Which occupied and virtual blocks of T1 and T2 matter: 8 electrons in 6 orbitals of thioformamide with its N–C bond stretched to 1.55 Å

Thioformamide (CH₃NS, SMILES NC=S), with its N–C bond stretched from 1.34 to 1.55 Å. It lies in the xy plane. Bond lengths in Å: N–H5 1.01. We keep 8 electrons in 6 localized RHF/6-31G* orbitals, and freeze the other 24. Filled in the mean field: 1 = σ(N–H5), 2 = σ(N–C), 3 = pz(N), 4 = p(S). Empty: 5 = σ*(N–C), 6 = σ*(N–H5).

H = Σ h_pq E_pq + ½ Σ (pq|rs)(E_pq E_rs − δ_qr E_ps), where E_pq = a_p†a_q + b_p†b_q, and a and b annihilate up and down electrons. Our bounds are for this finite model, defined by these rounded integrals, with h_pq = h_qp, (pq|rs) = (qp|rs) = (rs|pq) and all others zero. Repulsion integrals under 10 were replaced by their mean field. All energies are in millihartree.
h11 = −3890, h22 = −3880, h33 = −3451, h44 = −1999, h55 = −2953, h66 = −2713, h12 = −204, h14 = 7, h15 = −42, h16 = −529, h24 = 39, h25 = −434, h26 = 10, h45 = 195, h46 = 17, h56 = −16
(11|11) = 779, (11|22) = 455, (11|33) = 535, (11|44) = 163, (11|55) = 436, (11|66) = 686, (22|22) = 712, (22|33) = 525, (22|44) = 235, (22|55) = 644, (22|66) = 427, (33|33) = 593, (33|44) = 196, (33|55) = 491, (33|66) = 486, (44|44) = 455, (44|55) = 255, (44|66) = 159, (55|55) = 641, (55|66) = 409, (66|66) = 672
(12|12) = 21, (13|13) = 50, (15|15) = 23, (16|16) = 167, (23|23) = 48, (25|25) = 168, (26|26) = 20, (35|35) = 24, (36|36) = 22, (45|45) = 13, (56|56) = 19
(11|12) = 12, (11|16) = 62, (11|24) = −19, (11|25) = 126, (11|26) = 29, (11|45) = −34, (11|46) = −16, (22|12) = 31, (22|15) = 35, (22|16) = 109, (22|24) = −13, (22|25) = 46, (22|26) = −18, (22|45) = −51, (22|56) = −10, (33|12) = 22, (33|16) = 125, (33|24) = −18, (33|25) = 119, (33|45) = −38, (33|56) = −19, (44|16) = 19, (44|25) = −31, (44|26) = −10, (44|45) = 31, (44|46) = 14, (55|12) = 21, (55|15) = 27, (55|16) = 108, (55|25) = 10, (55|26) = −18, (55|45) = −49, (55|56) = −12, (66|15) = −10, (66|16) = 11, (66|24) = −18, (66|25) = 118, (66|26) = 23, (66|45) = −32, (66|46) = −16, (66|56) = −10
(12|15) = 19, (12|16) = 19, (12|25) = 15, (12|26) = 12, (12|56) = 13, (13|23) = 24, (13|35) = 13, (13|36) = 27, (15|26) = 10, (15|56) = 16, (16|25) = 53, (16|26) = −14, (16|45) = −10, (16|56) = −14, (23|35) = 23, (23|36) = 10, (24|25) = −21, (25|56) = −13, (26|56) = 17

We want the energy E of the lowest singlet to within 0.03, using only some blocks of the three-index conditions. A block takes each factor from one class of the mean field's orbitals: occupied (o), {1,2,3,4}; virtual (v), {5,6}. The variational 2-RDM (two-electron reduced density matrix) lower bound, or bootstrap, is a semidefinite program. Its unknowns are the one- and two-body moments (expectation values), and it minimizes ⟨H⟩ under conditions that the true state meets. The moments that it finds, the minimizer, need not be those of any state. They can be taken real, and averaged over spin rotations and the changes of orbitals' signs that leave H unchanged. We start with the sum rules ⟨N⟩ = 8, ⟨E_pq N⟩ = 8⟨E_pq⟩ and ⟨S²⟩ = 0, and with ⟨O†O⟩ ≥ 0 for every O that removes two electrons (the P condition), adds two (Q) or moves one (G). At each step we try further conditions, shortlist them, and from that list keep the cheapest that meets the target, or else the cheapest that gains at least two thirds as much as the best. A new block can be a matrix of its own, or share one with other blocks, which adds the entries between them. If it joins the last matrix that we kept, we count only the rise in cost.

For orbital 1, say, α1 = a1†a1, β1 = b1†b1, α1′ = 1 − α1, n1 = E11, m1 = 2 − n1, S1 is its spin, and z1 and d1 project on zero and double occupation. A configuration lists the number of electrons in each orbital. The upper bound comes from a trial state, here the lowest singlet eigenvector, at −15738.981. Its main configurations, with their weights rounded down, are 222200 98.0%, 202220 0.94%, 022202 0.68%, 112211 0.15%, 112202 0.02%, 220220 0.02%. Numbers are computed in floating point unless they are called proved. Proved bounds are rounded outwards. Unproved energies and gains can be off by 1 in their last digit, as we round them so that they add up. Working uses the printed numbers, an expectation value given without working uses the unrounded moments, and a 0 may be a small number rounded.

Step 1. P, Q and G give −15739.947, which leaves a gap of 0.966. We show a few of the moments, rounded, in units of 10⁻⁴. We mostly pick ones that differ a lot from the trial state's, or that a test below depends on.
moment | meaning | trial state | minimizer
m1m2 | holes in σ(N–H5) times holes in σ(N–C) | 22 | 47
m1n5 | holes in σ(N–H5) times electrons in σ*(N–C) | 25 | 54
m1n6 | holes in σ(N–H5) times electrons in σ*(N–H5) | 301 | 317
m2n6 | holes in σ(N–C) times electrons in σ*(N–H5) | 28 | 53
n5n6 | electrons in σ*(N–C) times electrons in σ*(N–H5) | 21 | 58
E61² | a pair from σ(N–H5) to σ*(N–H5) | −1659 | −1699
E21E65 | electrons from σ(N–H5) to σ(N–C) and from σ*(N–C) to σ*(N–H5) | −104 | −132
Against the trial state, the minimizer changes the terms of H that move no electrons by +1.02. Among the others, it saves most on moving a pair from σ(N–H5) to σ*(N–H5) (−0.67), then a pair from σ(N–C) to σ*(N–C) (−0.53), then two electrons from σ(N–H5) and σ(N–C) to σ*(N–C) and σ*(N–H5) (−0.42).
With K = n5 + n6 electrons excited, ⟨K(K − 1)⟩/⟨K⟩ would be 1 for double excitations alone. It is 1.02 in the trial state and 1.22 in the minimizer, whose excitations come in larger bunches.

To find the numbered tests, we scan thousands of simple three-index inequalities at the minimizer, and pick a few that it breaks, favouring short ones with a large estimated gain.

Erdahl's T1 condition is ⟨O†O + OO†⟩ ≥ 0 for any sum O of products of three annihilators. The three-body terms cancel.
(1) This tests the amplitude for moving a pair from σ*(N–C) to σ*(N–H5) with the T1 operators u = a1a6b6, v = a2a5b6 and w = a1a5b5, writing (u,v) for ⟨u†v + vu†⟩.
(u,u) = ⟨α1α6β6 + α1′α6′β6′⟩ = ⟨½ m1 + d6 − ½ m1n6⟩ = ½(166) + 79 − ½(317) = 3.5
(v,v) = ⟨α2α5β6 + α2′α5′β6′⟩ = ⟨½ m2 − ¼ m2n5 − ¼ m2n6 + ¼ n5n6 + ⅓ S2·S5 − ⅓ S2·S6 − ⅓ S5·S6⟩ = ½(216) − ¼(415) − ¼(53) + ¼(58) + ⅓(−9) − ⅓(5) − ⅓(−6) ≈ 2.8
(w,w) = ⟨α1α5β5 + α1′α5′β5′⟩ = ⟨½ m1 + d5 − ½ m1n5⟩ = ½(166) + 105 − ½(54) = 161
(u,v) = ⟨a1†a6†a5a2⟩ = ⟨⅙ E12E65 − ⅙ E62E15⟩ = ⅙(−13) − ⅙(−12) ≈ −0.2
(u,w) = ⟨a6†b6†b5a5⟩ = ⟨½ E65²⟩ = ½(52) = 26
(v,w) = ⟨a2†b6†b5a1⟩ = ⟨⅓ E21E65 + ⅙ E61E25⟩ = ⅓(−132) + ⅙(140) ≈ −20.7
For O = 4u − 4v − w, (O,O) = 16(3.5) + 16(2.8) + 161 − 32(−0.2) − 8(26) + 8(−20.7) ≈ −105, which is impossible. The trial state gives 55.

T2 is like T1, but for products of a creator followed by two annihilators.
(2) This tests the amplitude for moving a pair from σ(N–H5) to σ(N–C) with the T2 operators u = b2†a1a6, v = b2†a2a5 and w = b1†a2a6.
(u,u) = ⟨α1β2′α6 + α1′β2α6′⟩ = ⟨½ m1 − ¼ m1m2 − ¼ m1n6 + ¼ m2n6 + ⅓ S1·S2 + ⅓ S1·S6 + ⅓ S2·S6⟩ = ½(166) − ¼(47) − ¼(317) + ¼(53) + ⅓(−7) + ⅓(−10) + ⅓(5) = 1.25
(v,v) = ⟨α2β2′α5 + α2′β2α5′⟩ = ⟨½ m2 − z2 + ⅔ S2·S5⟩ = ½(216) − 100 + ⅔(−9) = 2
(w,w) = ⟨β1′α2α6 + β1α2′α6′⟩ = ⟨½ m2 − ¼ m1m2 + ¼ m1n6 − ¼ m2n6 + ⅓ S1·S2 + ⅓ S1·S6 + ⅓ S2·S6⟩ = ½(216) − ¼(47) + ¼(317) − ¼(53) + ⅓(−7) + ⅓(−10) + ⅓(5) ≈ 158
(u,v) = ⟨a1†a6†a5a2⟩ = ⟨⅙ E12E65 − ⅙ E62E15⟩ = ⅙(−13) − ⅙(−12) ≈ −0.2
(u,w) = ⟨−a2†b2†b1a1⟩ = ⟨−½ E21²⟩ = −½(46) = −23
(v,w) = ⟨−a6†b2†b1a5⟩ = ⟨−⅓ E21E65 − ⅙ E61E25⟩ = −⅓(−132) − ⅙(140) ≈ 20.7
For O = 4u − 4v + w, (O,O) = 16(1.25) + 16(2) + 158 − 32(−0.2) + 8(−23) − 8(20.7) ≈ −133, which is impossible. The trial state gives 47.

A condition's cost is its number of Lagrange multipliers: one for an equation or inequality, and r(r + 1)/2 for each spin block with r rows, which makes 2034 for P, Q and G. Its least eigenvalue is that of its matrix at the current minimizer, in the moments' units, with a row for each distinct product of operators. Its gain is the rise in the bound when we add it and solve again.
condition | cost | least eigenvalue | gain
T1 on ooo | 220 | 9814 | 0.000
T1 on oov | 606 | −5.3 | 0.288
T1 on ovv | 146 | −5.4 | 0.205
T1 on vvv | 3 | 9822 | 0.000
T2 on o†oo | 2380 | −0.60 | 0.008
T2 on o†ov | 2608 | −8.8 | 0.376
T2 on o†vv | 146 | 9814 | 0.000
T2 on v†oo | 606 | 9806 | 0.000
T2 on v†ov | 664 | −9.1 | 0.424
T2 on v†vv | 39 | 3.2 | 0.000
We keep T1 on oov, and the gap falls to 0.678.

Step 2. The unit is now 10⁻⁵.
moment | meaning | trial state | minimizer
z1 | σ(N–H5) empty | 703 | 738
m1n5 | holes in σ(N–H5) times electrons in σ*(N–C) | 250 | 459
m2n6 | holes in σ(N–C) times electrons in σ*(N–H5) | 277 | 467
n5n6 | electrons in σ*(N–C) times electrons in σ*(N–H5) | 205 | 482
E51E62 | electrons from σ(N–H5) to σ*(N–C) and from σ(N–C) to σ*(N–H5) | 1576 | 107

(3) This tests the amplitude for moving two electrons from σ(N–H5) and σ*(N–C) to σ(N–C) and σ*(N–H5) with the T1 operators u = a2b5a6, v = a1a6b6 and w = a1a5b5.
(u,u) = ⟨α2β5α6 + α2′β5′α6′⟩ = ⟨½ m2 − ¼ m2n5 − ¼ m2n6 + ¼ n5n6 − ⅓ S2·S5 + ⅓ S2·S6 − ⅓ S5·S6⟩ = 136
(v,v) = ⟨α1α6β6 + α1′α6′β6′⟩ = ⟨½ m1 + d6 − ½ m1n6⟩ = 38
(w,w) = ⟨α1α5β5 + α1′α5′β5′⟩ = ⟨½ m1 + d5 − ½ m1n5⟩ = 1631
(u,v) = ⟨−a1†b6†b5a2⟩ = ⟨−⅓ E12E65 − ⅙ E62E15⟩ = 27
(u,w) = ⟨−a2†a6†a5a1⟩ = ⟨−⅙ E21E65 + ⅙ E61E25⟩ = 466
(v,w) = ⟨a6†b6†b5a5⟩ = ⟨½ E65²⟩ = 186
For O = 5u + 4v − 2w, (O,O) = 25(136) + 16(38) + 4(1631) + 40(27) − 20(466) − 16(186) = −684, which is impossible. The trial state gives 557.

(4) This tests the amplitude for moving an electron from σ(N–C) to σ*(N–H5) with the T2 operators u = b1†a1a6, v = b2†a2a6 and w = b6†a2a6.
(u,u) = ⟨α1β1′α6 + α1′β1α6′⟩ = ⟨½ m1 − z1 + ⅔ S1·S6⟩ = ½(1649) − 738 + ⅔(−107) ≈ 15.2
(v,v) = ⟨α2β2′α6 + α2′β2α6′⟩ = ⟨½ m2 − z2 + ⅔ S2·S6⟩ = ½(2148) − 988 + ⅔(55) ≈ 123
(w,w) = ⟨α2α6β6′ + α2′α6′β6⟩ = ⟨½ n6 − d6 + ⅔ S2·S6⟩ = ½(1735) − 772 + ⅔(55) ≈ 132
(u,v) = ⟨−a1†b2†b1a2⟩ = ⟨⅔ S1·S2⟩ = ⅔(−90) = −60
(u,w) = ⟨−a1†b6†b1a2⟩ = ⟨⅙ E62m1 − ⅓ E61E12⟩ = ⅙(34) − ⅓(−65) ≈ 27.3
(v,w) = ⟨b6†b2α2′ − b6†b2α6⟩ = ⟨−½ E62n6 + ½ E62m2⟩ = −½(9) + ½(6) = −1.5
For O = 5u + 2v − w, (O,O) = 25(15.2) + 4(123) + 132 + 20(−60) − 10(27.3) − 4(−1.5) = −463, which is impossible. The trial state gives 250.

From here on we list a block on its own only if its least eigenvalue is negative, and among the six lowest for single blocks. We try only a few shared matrices: up to five that add a block to the last matrix that we kept and, from step 3, up to two that pair new blocks of the other type, T1 or T2. Where there are more to choose from, we compare their least eigenvalues, and favour low ones. We solve with 12 conditions, and list 7.
condition | cost | least eigenvalue | gain
T1 on ovv | 146 | −30 | 0.074
T2 on o†oo | 2380 | −8.0 | 0.005
T2 on o†ov | 2608 | −47 | 0.169
T2 on v†ov | 664 | −43 | 0.183
T1 on oov and ooo in one matrix | 908 | −15 | 0.077
T1 on oov and ovv in one matrix | 706 | −61 | 0.248
T1 on oov and vvv in one matrix | 67 | −21 | 0.035
We keep T2 on v†ov, and the gap falls to 0.495.

Step 3. The unit is now 10⁻⁴.
moment | meaning | trial state | minimizer
d6 | σ*(N–H5) doubly occupied | 75 | 76
m1n5 | holes in σ(N–H5) times electrons in σ*(N–C) | 25 | 40
n5n6 | electrons in σ*(N–C) times electrons in σ*(N–H5) | 21 | 40
E51E62 | electrons from σ(N–H5) to σ*(N–C) and from σ(N–C) to σ*(N–H5) | 158 | 99
E61E56 | electrons from σ(N–H5) to σ*(N–H5) and from σ*(N–H5) to σ*(N–C) | 3 | 13

(5) This tests the amplitude for moving an electron from σ(N–H5) to σ*(N–C) with the T2 operators u = b2†a1a6, v = b6†a1a6 and w = b6†a5a6.
(u,u) = ⟨α1β2′α6 + α1′β2α6′⟩ = ⟨½ m1 − ¼ m1m2 − ¼ m1n6 + ¼ m2n6 + ⅓ S1·S2 + ⅓ S1·S6 + ⅓ S2·S6⟩ = ½(164) − ¼(35) − ¼(307) + ¼(41) + ⅓(−7) + ⅓(−11) + ⅓(4) ≈ 2.1
(v,v) = ⟨α1α6β6′ + α1′α6′β6⟩ = ⟨½ n6 − d6 + ⅔ S1·S6⟩ = ½(172) − 76 + ⅔(−11) ≈ 2.7
(w,w) = ⟨α5α6β6′ + α5′α6′β6⟩ = ⟨½ n6 − d6 + ⅔ S5·S6⟩ = ½(172) − 76 + ⅔(−7) ≈ 5.3
(u,v) = ⟨b6†b2α1′ − b6†b2α6⟩ = ⟨−½ E62n6 + ⅓ E62m1 − ⅙ E61E12⟩ = −½(−1) + ⅓(3) − ⅙(−4) ≈ 2.2
(u,w) = ⟨−a1†b6†b2a5⟩ = ⟨−⅙ E12E65 − ⅓ E62E15⟩ = −⅙(−9) − ⅓(−5) ≈ 3.2
(v,w) = ⟨a5†a1α6 − a5†a1β6⟩ = ⟨−⅙ E51n6 − ⅓ E61E56⟩ = −⅙(5) − ⅓(13) ≈ −5.2
For O = u − v − w, (O,O) = 2.1 + 2.7 + 5.3 − 2(2.2) − 2(3.2) + 2(−5.2) = −11.1, which is impossible. The trial state gives 1.3.

(6) This tests the amplitude for moving two electrons from σ(N–C) to σ(N–H5) and σ*(N–C) with the T1 operators u = a1b5a6, v = b1a5a6 and w = a2b2a6.
(u,u) = ⟨α1β5α6 + α1′β5′α6′⟩ = ⟨½ m1 − ¼ m1n5 − ¼ m1n6 + ¼ n5n6 − ⅓ S1·S5 + ⅓ S1·S6 − ⅓ S5·S6⟩ = ½(164) − ¼(40) − ¼(307) + ¼(40) − ⅓(4) + ⅓(−11) − ⅓(−7) ≈ 2.6
(v,v) = ⟨β1α5α6 + β1′α5′α6′⟩ = ⟨½ m1 − ¼ m1n5 − ¼ m1n6 + ¼ n5n6 − ⅓ S1·S5 − ⅓ S1·S6 + ⅓ S5·S6⟩ = ½(164) − ¼(40) − ¼(307) + ¼(40) − ⅓(4) − ⅓(−11) + ⅓(−7) = 5.25
(w,w) = ⟨α2β2α6 + α2′β2′α6′⟩ = ⟨½ n6 + z2 − ½ m2n6⟩ = ½(172) + 99 − ½(41) = 164.5
(u,v) = ⟨−a1†b5†b1a5⟩ = ⟨⅔ S1·S5⟩ = ⅔(4) ≈ 2.7
(u,w) = ⟨a1†b5†b2a2⟩ = ⟨½ E12E52⟩ = ½(−21) = −10.5
(v,w) = ⟨−a5†b1†b2a2⟩ = ⟨−½ E12E52⟩ = −½(−21) = 10.5
For O = 9u − 6v + w, (O,O) = 81(2.6) + 36(5.25) + 164.5 − 108(2.7) + 18(−10.5) − 12(10.5) = −42.5, which is impossible. The trial state gives 115.

We solve with 15 conditions, and list 9.
condition | cost | least eigenvalue | gain
T2 on o†oo | 2380 | −0.24 | 0.002
T2 on o†ov | 2608 | −2.0 | 0.067
T2 on v†ov and o†oo in one matrix | 4812 | −2.2 | 0.142
T2 on v†ov and o†ov in one matrix | 5168 | −5.3 | 0.268
T2 on v†ov and o†vv in one matrix | 722 | −1.2 | 0.051
T2 on v†ov and v†oo in one matrix | 1822 | −1.3 | 0.070
T2 on v†ov and v†vv in one matrix | 327 | −4.6 | 0.058
T1 on ooo and ovv in one matrix | 702 | −2.1 | 0.105
T1 on ovv and vvv in one matrix | 181 | −1.3 | 0.025
We keep T2 on v†ov and o†ov in one matrix, and the gap falls to 0.227.

Step 4. The unit is now 10⁻⁵.
moment | meaning | trial state | minimizer
m2m3 | holes in σ(N–C) times holes in pz(N) | 1 | 26
m4n6 | holes in p(S) times electrons in σ*(N–H5) | 14 | 44
n5n6 | electrons in σ*(N–C) times electrons in σ*(N–H5) | 205 | 296
E52² | a pair from σ(N–C) to σ*(N–C) | −19437 | −19564
E51E62 | electrons from σ(N–H5) to σ*(N–C) and from σ(N–C) to σ*(N–H5) | 1576 | 1293
Against the trial state, the minimizer changes the terms of H that move no electrons by +0.484. Among the others, it saves most on moving a pair from σ(N–C) to σ*(N–C) (−0.214), then two electrons from σ(N–H5) and σ(N–C) to σ*(N–C) and σ*(N–H5) (−0.213), then two electrons from σ(N–H5) and p(S) to σ*(N–C) and σ*(N–H5) (−0.084).

We solve with 13 conditions, and list 7.
condition | cost | least eigenvalue | gain
T2 on o†oo | 2380 | −0.89 | 0.001
T2 on v†ov, o†ov and o†oo in one matrix | 9676 | −9.4 | 0.075
T2 on v†ov, o†ov and o†vv in one matrix | 1874 | −7.8 | 0.064
T2 on v†ov, o†ov and v†oo in one matrix | 4254 | −15 | 0.138
T2 on v†ov, o†ov and v†vv in one matrix | 903 | −10 | 0.031
T1 on ooo and ovv in one matrix | 702 | −11 | 0.054
T1 on ovv and vvv in one matrix | 181 | 4.1 | 0.000
The last addition has cut the gain of T1 on ovv and vvv in one matrix from 0.025 to 0.000. We keep T2 on v†ov, o†ov and v†oo in one matrix, and the gap falls to 0.089.

Step 5.
moment | meaning | trial state | minimizer
n6 | electrons in σ*(N–H5) | 1665 | 1681
m2m3 | holes in σ(N–C) times holes in pz(N) | 1 | 10
m3n6 | holes in pz(N) times electrons in σ*(N–H5) | 63 | 76
E61² | a pair from σ(N–H5) to σ*(N–H5) | −16587 | −16628
E61E52 | electrons from σ(N–H5) to σ*(N–H5) and from σ(N–C) to σ*(N–C) | −7397 | −7532

We solve with 11 conditions, and list 5.
condition | cost | least eigenvalue | gain
T2 on v†ov, o†ov, v†oo and o†oo in one matrix | 12012 | −3.7 | 0.034
T2 on v†ov, o†ov, v†oo and o†vv in one matrix | 2434 | −1.5 | 0.018
T2 on v†ov, o†ov, v†oo and v†vv in one matrix | 1183 | −4.1 | 0.027
T1 on ooo and ovv in one matrix | 702 | −3.9 | 0.009
T1 on ovv and vvv in one matrix | 181 | 2.4 | 0.000
We keep T2 on v†ov, o†ov, v†oo and v†vv in one matrix, and the gap falls to 0.062.

Step 6. The unit is now 10⁻⁶.
moment | meaning | trial state | minimizer
m1 | holes in σ(N–H5) | 16127 | 16214
n6 | electrons in σ*(N–H5) | 16647 | 16747
z3 | pz(N) empty | 423 | 439
E61E52 | electrons from σ(N–H5) to σ*(N–H5) and from σ(N–C) to σ*(N–C) | −73974 | −75039
E63E32 | electrons from pz(N) to σ*(N–H5) and from σ(N–C) to pz(N) | −15 | −35

(7) This tests the amplitude for moving an electron from σ(N–C) to σ*(N–H5) with the T2 operators u = b3†a2a3, v = b3†a3a6 and w = b3†a3a5.
(u,u) = ⟨α2α3β3′ + α2′α3′β3⟩ = ⟨½ m3 − z3 + ⅔ S2·S3⟩ = 0
(v,v) = ⟨α3β3′α6 + α3′β3α6′⟩ = ⟨½ m3 − z3 + ⅔ S3·S6⟩ = 1
(w,w) = ⟨α3β3′α5 + α3′β3α5′⟩ = ⟨½ m3 − z3 + ⅔ S3·S5⟩ = 1
(u,v) = ⟨a6†a2α3′ − a6†a2β3′⟩ = ⟨−⅙ E62m3 + ⅓ E63E32⟩ = −3
(u,w) = ⟨a5†a2α3′ − a5†a2β3′⟩ = ⟨−⅙ E52m3 + ⅓ E53E32⟩ = −1
(v,w) = ⟨−a6†a5α3′ + a6†a5β3′⟩ = ⟨⅙ E65m3 − ⅓ E63E35⟩ = 0
For O = 2u + 2v + w, (O,O) = 4(0) + 4(1) + 1 + 8(−3) + 4(−1) + 4(0) = −23, which is impossible. The trial state gives 0.

We solve with 9 conditions, and list 5.
condition | cost | least eigenvalue | gain
T2 on o†oo | 2380 | −0.73 | 0.000
T2 on v†ov, o†ov, v†oo, v†vv and o†oo in one matrix | 12572 | −28 | 0.042
T2 on v†ov, o†ov, v†oo, v†vv and o†vv in one matrix | 2570 | −30 | 0.024
T1 on ooo and ovv in one matrix | 702 | 3.6 | 0.000
T1 on ovv and vvv in one matrix | 181 | 11 | 0.000
We keep T2 on v†ov, o†ov, v†oo, v†vv and o†oo in one matrix, and the gap falls to 0.020.

T2′ extends T2 by letting each of its two squares add its own single annihilators, on any of the same orbitals, to O.
These six additions cost 24447, and meet the target. Leaving out each matrix in turn would lose 0.000 and 0.658. So T1 on oov, the costliest that the target can spare, could now be dropped, which would save 606 and leave a gap of 0.020. For comparison, P, Q and G would leave 0.175 with all of T1 at a cost of 2695, or 0.003 with all of T2′ at a cost of 30201.

For the conditions that we kept, the Lagrange multipliers write H as a constant plus terms with nonnegative expectation values (a sum-of-squares certificate, too long to print). Rounding them and the trial state, checking in exact arithmetic and rounding the result outwards proves −15739.001 ≤ E ≤ −15738.980.
Evaluating the certificate in the trial state shows where the remaining gap is, rounded so as to add up: 0.001 in Q and 0.019 in T2 on v†ov, o†ov, v†oo, v†vv and o†oo in one matrix. The other conditions have under 0.001 each.